A two-dimensional exciton moving across a magnetic field

An electron and a hole with mass ratio m_h/m_e = 3 have pseudomomentum K = 1 across a field B = 2, which puts their guiding centres K/B = 0.5 apart. In units with reduced mass and Coulomb coupling 1, their relative motion has H = ½(p + A)² + 0.375(x − 0.5)² + 0.375y² − 1/r, with A = (−½y, ½x). Enclose E, the lowest level, in the 2D continuum.

Bounds, including intermediate ones, are rounded outwards (lower ones down, upper ones up), and each ε up to which W ≥ 0 is proved is rounded down. Gaps and percentages come from the printed numbers.

Expanded, H = H₀ − 1/r with H₀ = ½p² + ½r² − 0.375x + ½L_z + 0.09375. Its normal modes have Ω⁴ − 2.5Ω² + 0.5625 = 0, or Ω = 0.5 and 1.5. So its spectrum starts at E₀ = 1.

By the diamagnetic inequality, 0.475(p + A)² − 1/r ≥ −2/0.95. The rest of H is at least 0.195, so E ≥ −1.911. Giving 0.335p² to the attraction puts its level n = 1/2 at −2/0.67. Then H₀ − 0.335p² has Ω⁴ − 1.16Ω² + 0.0064 = 0, or Ω = 0.074456 and 1.0745; and a classical minimum of −201/1024, so it's at least 0.378. Together, E ≥ −2.608. From above, the trial function e^(−λr) with n, m = 1/2, 0 has ⟨H⟩ = 0.5λ² − 2λ + 0.09375 + 0.75/λ², and λ = 2.2 gives E ≤ −1.731.

To prove E ≥ ε, show that H − ε has no negative eigenvalue. For a share t of the kinetic energy, write H − ε = [t(p² + λ²)/2 − 1/r] + W. The bracket is diagonal in the Sturmians, which are Coulomb functions with the common exponent λ and ⟨1/r⟩ = 1. Its entries are tλn − 1, with n = radial nodes + |m| + ½, so only the first few are negative. If W ≥ 0, then W ≥ WP(PWP)⁻¹PW for any projector P (Aronszajn), and with P on a few Sturmians that leaves a finite matrix. For one function φ, with w = ⟨s, Wφ⟩ on each Sturmian s, the determinant changes sign, so that one negative eigenvalue is lifted, if ⟨φ, Wφ⟩ + Σw²/(tλn − 1) < 0. Sturmians left out of a table have w = 0.

Take t = 0.71, λ = 2.2 and ε = −1.765. Then H₀ − 0.355p² has Ω⁴ − 1.08Ω² + 0.0016 = 0, or Ω = 0.0385165 and 1.03852; and a classical minimum of −213/512, so it's at least 0.12250. That is at least ε + tλ²/2 = −0.0468, so W ≥ 0. For the single Sturmian φ with n, m = 1/2, 0, which L_z annihilates,
  Wφ = [0.319/r − 0.56125 + ½r² − 0.375x]φ.
The table has each operator's element between s and φ at λ = 1. By scaling, w is their sum with the weights −0.56125/2.2 ≈ −0.25511, 0.5/2.2³ ≈ 0.046957 and −0.375/2.2² ≈ −0.077479, plus 0.319 for s = φ.
s (n, m) | overlap | r² | x | w | tλn − 1 | w²/(tλn − 1)
1/2, 0 | 1/2 | 3/4 | 0 | 0.2267 | −0.219 | −0.2347
3/2, 0 | −1/2 | −9/4 | 0 | 0.02190 | 1.343 | 3.6e-4
3/2, 1 | 0 | 0 | 3√2/8 | −0.04109 | 1.343 | 0.0013
3/2, −1 | 0 | 0 | 3√2/8 | −0.04109 | 1.343 | 0.0013
5/2, 0 | 0 | 9/4 | 0 | 0.1057 | 2.905 | 0.003846
5/2, 1 | 0 | 0 | −√6/8 | 0.02372 | 2.905 | 1.9e-4
5/2, −1 | 0 | 0 | −√6/8 | 0.02372 | 2.905 | 1.9e-4
7/2, 0 | 0 | −3/4 | 0 | −0.03522 | 4.467 | 2.8e-4
The last column and ⟨φ, Wφ⟩ = 0.2267 add up to −5.3e-4 < 0. That lifts the bracket's only negative entry, so E ≥ −1.765.

A mixture φ = Σ c·s does better, at t = 0.52, λ = 3 and ε = −1.76. Then H₀ − 0.26p² has Ω⁴ − 1.46Ω² + 0.0529 = 0, or Ω = 0.192820 and 1.19282; and a classical minimum of −39/736, so it's at least 0.63983. That covers ε + tλ²/2 = 0.58. With ⟨X⟩ for ⟨s, Xφ⟩ at λ = 3,
  w = ⟨s, Wφ⟩ = 1.44·n·c − 2.64625⟨1⟩ + 0.5⟨r²⟩ − 0.375⟨x⟩, as L_z annihilates φ.
s (n, m) | c | ⟨1⟩ | ⟨r²⟩ | ⟨x⟩ | w | tλn − 1 | w²/(tλn − 1)
1/2, 0 | 6 | 1.16667 | 0.250000 | 0 | 1.3577 | −0.22 | −8.3789
3/2, 0 | −1 | −1.5000 | −0.86111 | 0 | 1.3788 | 1.34 | 1.4187
3/2, 1 | 0 | 0 | 0 | 0.53033 | −0.19887 | 1.34 | 0.0295
3/2, −1 | 0 | 0 | 0 | 0.53033 | −0.19887 | 1.34 | 0.0295
5/2, 0 | 0 | 0.33333 | 1.0833 | 0 | −0.34042 | 2.9 | 0.0400
5/2, 1 | 0 | 0 | 0 | −0.44227 | 0.16585 | 2.9 | 0.00948
5/2, −1 | 0 | 0 | 0 | −0.44227 | 0.16585 | 2.9 | 0.00948
7/2, 0 | 0 | 0 | −0.58333 | 0 | −0.29167 | 4.46 | 0.0191
7/2, 1 | 0 | 0 | 0 | 0.096225 | −0.036084 | 4.46 | 2.92e-4
7/2, −1 | 0 | 0 | 0 | 0.096225 | −0.036084 | 4.46 | 2.92e-4
9/2, 0 | 0 | 0 | 0.11111 | 0 | 0.055555 | 6.02 | 5.13e-4
Here Σ cw = 6.767 and the last column sums to −6.822. Their total is negative, so E ≥ −1.76.

Now P takes all Sturmians with n ≤ N. The upper bound is Rayleigh–Ritz's in the same shells, with its own λ, and both are checked in interval arithmetic.
N | functions | λ | t | lower | upper | gap/binding | seconds, given λ
1/2 | 1 | 2.3 | 0.71 | −1.762 | −1.731 | 0.011 | 0.02
3/2 | 4 | 1.8 | 0.73 | −1.7533 | −1.7472 | 0.0022 | 0.03
5/2 | 9 | 2.5 | 0.67 | −1.74997 | −1.74858 | 5.1e-4 | 0.03
9/2 | 25 | 2.5 | 0.67 | −1.749444 | −1.749417 | 9.8e-6 | 0.03
13/2 | 49 | 4 | 0.319 | −1.74943096 | −1.74943018 | 2.8e-7 | 0.08
The binding energy obeys 2.74943018 ≤ E₀ − E ≤ 2.74943096, and relative gaps use its lower end. The earlier lower bounds fall short of the best upper one by 5.9% (diamagnetic inequality), 31% (shared kinetic energy), 0.57% (one-function projection) and 0.38% (mixture).

Perturbation theory from −2 adds 9/32 at first order, and −0.03882 (|m| = 0) and −0.01154 (|m| = 1) at second order. Its total, −1.7691, is below the best lower bound by 0.72% of the binding energy.

At N = 5/2 and λ = 2.5, a small t leaves more Sturmians with tλn < 1, and a large t makes W ≥ 0 fail sooner:
t | 1/(tλ) | W ≥ 0 is proved up to ε = | lower
0.07 | 5.71 | 0.743 | none found
0.2 | 2.00 | 0.260 | −1.7583
0.4 | 1.00 | −0.503 | −1.7515
0.67 | 0.597 | −1.716 | −1.74997
0.7 | 0.571 | −1.968 | −1.968

The best Ritz function's moments (uncertified), with the first trial's in brackets, are ⟨1/r⟩ ≈ 4.24 (4.40), ⟨x²⟩ ≈ 0.152 (0.155), ⟨y²⟩ ≈ 0.149 (0.155), ⟨x⟩ ≈ 0.0375 (0) and ⟨L_z⟩ ≈ −8.49e-4 (0). The weights of abs(m) = 0, 1 and 2 are 0.99749, 0.00250 and 8.0e-6.

Varying m_h/m_e, which leaves E₀ the same:
m_h/m_e | binding at least | at most
1.25 | 2.7245 | 2.7246
2 | 2.7347 | 2.7348
3 | 2.7494 | 2.7495
5 | 2.7706 | 2.7707

The lowest level of H + gx is concave in g, and its slope is the mean ⟨x⟩. So the chords between lower bounds at ±g and E ≤ −1.74943018 enclose that mean.
g | lower at g | lower at −g | mean ≥ | ≤
0.1 | −1.74619446 | −1.75369918 | 0.032 | 0.043
0.01 | −1.74906130 | −1.74981095 | 0.0368 | 0.0381
0.001 | −1.74939357 | −1.74946853 | 0.0366 | 0.0384
The exciton's velocity is dE/dK = 0.375·(0.5 − ⟨x⟩), so 0.17321 ≤ dE/dK ≤ 0.17370, against 0.1875 without the field.